Moment hierarchy for the spin-5/2 Heisenberg model on the stacked honeycomb lattice, J = (1, 0.3)

Spins 5/2 sit on the infinite stacked honeycomb lattice (identical layers directly above each other). Its 3D cell has two sites (A1, A2), and A2(−1,0,0) is A2 shifted by (−1,0,0) cells. Each cell's five bonds form two symmetry classes:
class 1, J₁ = 1: A1–A2, A1–A2(−1,0,0), A1–A2(0,−1,0) (in a layer, making sheets)
class 2, J₂ = 0.3: A1–A1(0,0,1), A2–A2(0,0,1) (between layers, making chains)
H = Σ J Sᵢ·Sⱼ counts each bond once, with ħ = 1. Bound the ground-state energy per site, e.

Bounds and proved ranges are rounded outwards (lower ends down, upper ends up), and a tiny safety margin can shift even round values. Gaps and percentages come from the printed numbers.

Let c₁, c₂ be the means of ⟨S·S⟩ over each class. Then e = 1.5 c₁ + 0.3 c₂. Squares give a first bound. Their four-spin terms cancel by S×S = iS, and an unbonded pair is given its extreme S·S.
Let S be A1's spin, and L₁ the sum over A2, A2(−1,0,0), A2(0,−1,0) and L₂ the sum over A1(0,0,1), A1(0,0,−1). For U = −9.8 S − 2.5 L₁ − 0.7 L₂ + iS×(L₁ + 0.3 L₂) and V = 24.6 + S·(L₁ + 0.3 L₂),
  0 ≤ U†·U + V² = 1445.51 + 111.8 S·L₁ + 33.85 S·L₂ + 15L₁² + 8.75 L₁·L₂ + 1.2775 L₂².
On average S·L₁ = 3c₁, S·L₂ = 2c₂, L₁² ≤ 63.75, L₁·L₂ ≤ 37.5 and L₂² ≤ 30, so 335.4 c₁ + 67.7 c₂ ≥ −2768.21.
Multiplying by 0.004431 gives e ≥ −12.26594 + R, with the remainder R = 0.01385 c₁ + 0.00003 c₂ (rounded away from zero). Since c₁ ≥ −35/4 and c₂ ≥ −35/4, R ≥ −0.12145. So e ≥ −12.3874.

Any state bounds e from above. These repeat a unit along the given cell vectors, perhaps with commuting or disjoint gates on top, so that interval arithmetic can evaluate them on the infinite lattice.
optimized unit | repeated by | e ≤
four unentangled spins | (1,0,0) (0,1,0) (0,0,2) | −11.25 + 10⁻⁶
four spins with 10 commuting gates exp(−iθSᶻSᶻ), one a bond, in local axes | (1,0,0) (0,1,0) (0,0,2) | −11.8179
two 6-site and two 2-site clusters | (1,0,2) (1,0,−2) (1,−2,0) | −11.5856
two 6-site and two 4-site clusters joined by nine 2-site gates | (2,−1,−2) (1,0,2) (1,−2,0) | −11.7632

The matrix ⟨P†Q⟩ over any list of operators is positive semidefinite in every state. A ground state averaged over symmetries keeps its energy, so entries can be equated under translations and 24 point operations, and many vanish or coincide by spin symmetries and time reversal. Optimizing over the remaining entries, or moments, is a semidefinite program, whose dual certificate is verified in interval arithmetic. The list is centred on A1, with 1 included, and reach is the sum of an operator's sites' distances from the centre, in bonds. For example, with A1, A2, A1(0,0,1) as sites 0 to 2, the matrix's real part, summed over components, includes
P \ Q | S₀ | S₁ | S₂ | iS₀×S₁ | iS₀×S₂
S₀ | 35/4 | c₁ | c₂ | −c₁ | −c₂
S₁ | c₁ | 35/4 | ⟨S₁·S₂⟩ | c₁ | 0
S₂ | c₂ | ⟨S₁·S₂⟩ | 35/4 | 0 | c₂
iS₀×S₁ | −c₁ | c₁ | 0 | 1225/16 − c₁ − ⟨(S₀·S₁)²⟩ | (35/4)⟨S₁·S₂⟩ − Re⟨(S₀·S₁)(S₀·S₂)⟩
iS₀×S₂ | −c₂ | 0 | c₂ | (35/4)⟨S₁·S₂⟩ − Re⟨(S₀·S₁)(S₀·S₂)⟩ | 1225/16 − c₂ − ⟨(S₀·S₂)²⟩

rung | operators added (how many) | moments | e ≥ | relative gap to −11.8179 | uncertified c₁, c₂ | seconds
1 | Sᵢ to reach 1 (6) | 5 | −15.7501 | 33% | −8.75, −8.75 | <0.1
2 | Sᵢ to reach 4 (99) | 74 | −15.7501 | 33% | −8.75, −8.75 | 0.1
3 | Sᵢ·Sⱼ on bonds to reach 7 (170) | 272 | −15.7501 | 33% | −8.75, −8.75 | 0.7
4 | Sᵢ×Sⱼ on bonds to reach 5 (75) | 437 | −12.0147 | 1.7% | −6.78, −6.15 | 2
5 | rank-2 SᵢSⱼ on bonds to reach 5 (75) | 437 | −12.0147 | 1.7% | −6.78, −6.15 | 2
6 | products of spins two steps apart to reach 2 (72) | 856 | −11.9753 | 1.3% | −6.76, −6.10 | 3
7 | three-spin products to reach 2 (40) | 1068 | −11.9608 | 1.2% | −6.75, −6.10 | 4
8 | Sᵢ to reach 5 (176); Sᵢ·Sⱼ on bonds to reach 9 (325); Sᵢ×Sⱼ on bonds to reach 7 (170); rank-2 SᵢSⱼ on bonds to reach 9 (325); three-spin products to reach 4 (144) | 3327 | −11.9388 | 1.0% | −6.74, −6.09 | 50
Rank 2 is the symmetric traceless part of the tensor product, and pairs two steps apart get all three products. Three-spin products live on connected triples, as Sᵢ(Sⱼ·Sₖ) and Sᵢ·(Sⱼ×Sₖ). The levels of a two-arm star require 2c₂ ≥ −15, but rungs 1, 2 and 3 have −17.50, −17.50 and −17.50. Rung 4 has −12.30. Here and below, a list inherits the bound of any list that it contains, where that is higher than its own solve gave.

Starting from rung 7's −11.9608, each group of operators is either dropped or extended by one shell, and the extensions' gains were used to choose rung 8:
operators | e ≥ if dropped | next reach (how many) | moments | e ≥ if extended
Sᵢ | −12.0780 | 5 (176) | 1353 | −11.9508
Sᵢ·Sⱼ on bonds | −11.9756 | 9 (325) | 1393 | −11.9608
Sᵢ×Sⱼ on bonds | −12.0421 | 7 (170) | 1479 | −11.9466
rank-2 SᵢSⱼ on bonds | −11.9608 | 7 (170) | 1479 | −11.9608
products of spins two steps apart | −11.9750 | 4 (321) | 1970 | −11.9573
three-spin products | −11.9753 | 3 (120) | 1431 | −11.9546
Dropping Sᵢ costs most, 0.1172 or 82% of that rung's gap. Of the extensions that were run, that of Sᵢ×Sⱼ on bonds gains most, 0.0142 or 9.9% of that rung's gap.

Rung 8 raises the −12.3874 worked out above to −11.9388, with a separate certificate that isn't printed. So −11.9388 ≤ e ≤ −11.8179, which is 0.5679 to 0.6888 below the unentangled state's −11.25. Quantum Monte Carlo on 864 sites at temperature 1/20 gives an uncertified −11.9158 ± 0.0023, 19% of the way from the lower bound to the upper. Minimizing and maximizing a mean under rung 7 and e ≤ −11.8179 bounds it too.
symmetry-averaged mean | rung 8, uncertified | best trial state | proved range
c₁ | −6.741 | −6.651 | −6.825 to −6.558
c₂ | −6.092 | −6.137 | −6.599 to −5.273
S·S on A1–A2(0,0,1) (2 steps) | 5.875 | not run | 5.167 to 6.177
S·S on A1–A1(1,0,0) (2 steps) | 5.956 | not run | 5.516 to 6.198
S·S on A1–A2(1,−1,0) (3 steps) | −5.893 | not run | −6.410 to −5.170
S·S on A1–A1(1,0,1) (3 steps) | −5.824 | not run | −6.242 to −5.066
S·S on A1–A2(1,−1,1) (4 steps) | 5.788 | not run | not run

At other values of the spin S, rung 7 and a state with commuting gates, its repeating unit and angles chosen afresh for each row, give these bounds, beside the rung's uncertified means, all divided by S²:
S | e/S² ≥ | e/S² ≤ | relative gap | c₁ | c₂ | S·S on A1–A2(0,0,1)
1/2 | −2.4642 | −2.3066 | 6.8% | −1.48 | −0.80 | 0.69
1 | −2.1044 | −2.0367 | 3.3% | −1.22 | −0.93 | 0.85
3/2 | −1.9957 | −1.9542 | 2.1% | −1.14 | −0.96 | 0.90
2 | −1.9439 | −1.9143 | 1.5% | −1.10 | −0.97 | 0.93
3 | −1.8941 | −1.8753 | 1.0% | −1.07 | −0.98 | 0.95